A one-dimensional cluster A₃B with contact forces

The real line holds three bosons A of mass 2 and one particle B of mass 3. H = Σpᵢ²/2mᵢ + Σgᵢⱼδ(xᵢ − xⱼ) over six pairs (ħ = 1), where g(AA) = 1 and g(AB) = −2. Is A₃B stable, and where is the bottom E of its spectrum?

Decimal bounds, including those on the margin of stability, are rounded outwards (lower ones down, upper ones up). Percentages come from the printed bounds.

A pair of reduced mass μ has the cusp exp(−κ|x|), with κ = −μg: κ(AA) = −1 × 1 = −1 and κ(AB) = 2 × 6/5 = 12/5. So AB is bound at −½ × 12/5 × 2 = −12/5.

Hall–Post: the internal kinetic energy is the sum of the pairs' relative ones with weights (mᵢ + mⱼ)/9, and each weight divides that pair's energy. Dropping the AA repulsion leaves E ≥ −3 × (12/5)/(5/9) = −324/25 = −12.9600.

Barta: E is at least the least Hψ/ψ of any positive ψ. The product ψ of the six cusps cancels every δ, and decays in each gap at the rate a = Σκ of the pairs spanning it. With vᵢ = −∂ᵢ ln ψ/mᵢ, the two orderings up to reflection have
ordering | a | v | Hψ/ψ = −Σ½mv² | probability
AAAB | 2/5, 14/5, 36/5 | −1/5, −6/5, −11/5, 12/5 | −1/25 − 36/25 − 121/25 − 216/25 = −374/25 | 1/19
AABA | 2/5, 14/5, 2/5 | −1/5, −6/5, 4/5, 1/5 | −1/25 − 36/25 − 24/25 − 1/25 = −62/25 | 18/19
The least value, in AAAB, proves E ≥ −374/25 = −14.9600. The probabilities go as 1/Πa, and averaging gives E ≤ −298/95 ≤ −3.1368.

The v need not be a gradient. Squaring ∂ᵢ + mᵢvᵢ proves E ≥ −max Σ½mv² whenever the separation speeds of two neighbours, before and after their exchange, add up to at least −2g: −2 for AA and 4 for AB. The optimum rounds to this, with v reversed and negated in mirror images.
ordering | v | Σ½mv²
AAAB | 0, −0.53, −1.53, 1.37 | 5.43715
AABA | −0.58, −1.58, 0.42, 1.52 | 5.4078
In AABA, for instance, AA has 2 × (−1) = −2, AB has 2 + 2 = 4 with ABAA and BA has 1.1 + 2.9 = 4 with AAAB. Hence E ≥ −5.43715.

For an upper bound, let the rate in a gap depend freely on the two groups that it separates: a = 1.5 for A–A₂B, 5.8 for B–A₃ and 3.6 for A₂–AB.
ordering | probability | v | Σ½mv² | contacts Σga
AAAB | 0.2055 | −0.75, −1.05, −1.1, 29/15 | 8.482 | 1.5 + 3.6 − 11.6 = −6.5
AABA | 0.7945 | −0.75, −1.05, 0.7, 0.75 | 2.963 | 1.5 − 7.2 − 3 = −8.7
The unrounded entries give E ≤ −4.1513, and sums of 3, 8 and 24 such functions, with identical particles told apart and then symmetrized, give −4.3944, −4.4713 and −4.4881 (1.2 s).

Against E ≤ −4.4881, relative gaps are 189% for Hall–Post, 233% for Barta and 21% for the unrounded v, whose bound is −5.4203 (7 ms). Dropping the AA repulsion lowers that to −7.755. Uncertified, the optimum's multipliers (and the trial state) give probability 0.574 (0.726) to AABA and 0.426 (0.274) to AAAB, while ⟨δ⟩ is 0.37 (0.66) for AA and 1.99 (1.82) for AB.

The same bound on the fragments gives thresholds of at least −4.1412 for A + A₂B, −12/5 for A₂ + AB and 0 for B + A₃. So A₃B is stable, by at least 0.3469, or about 7.7% of |E|.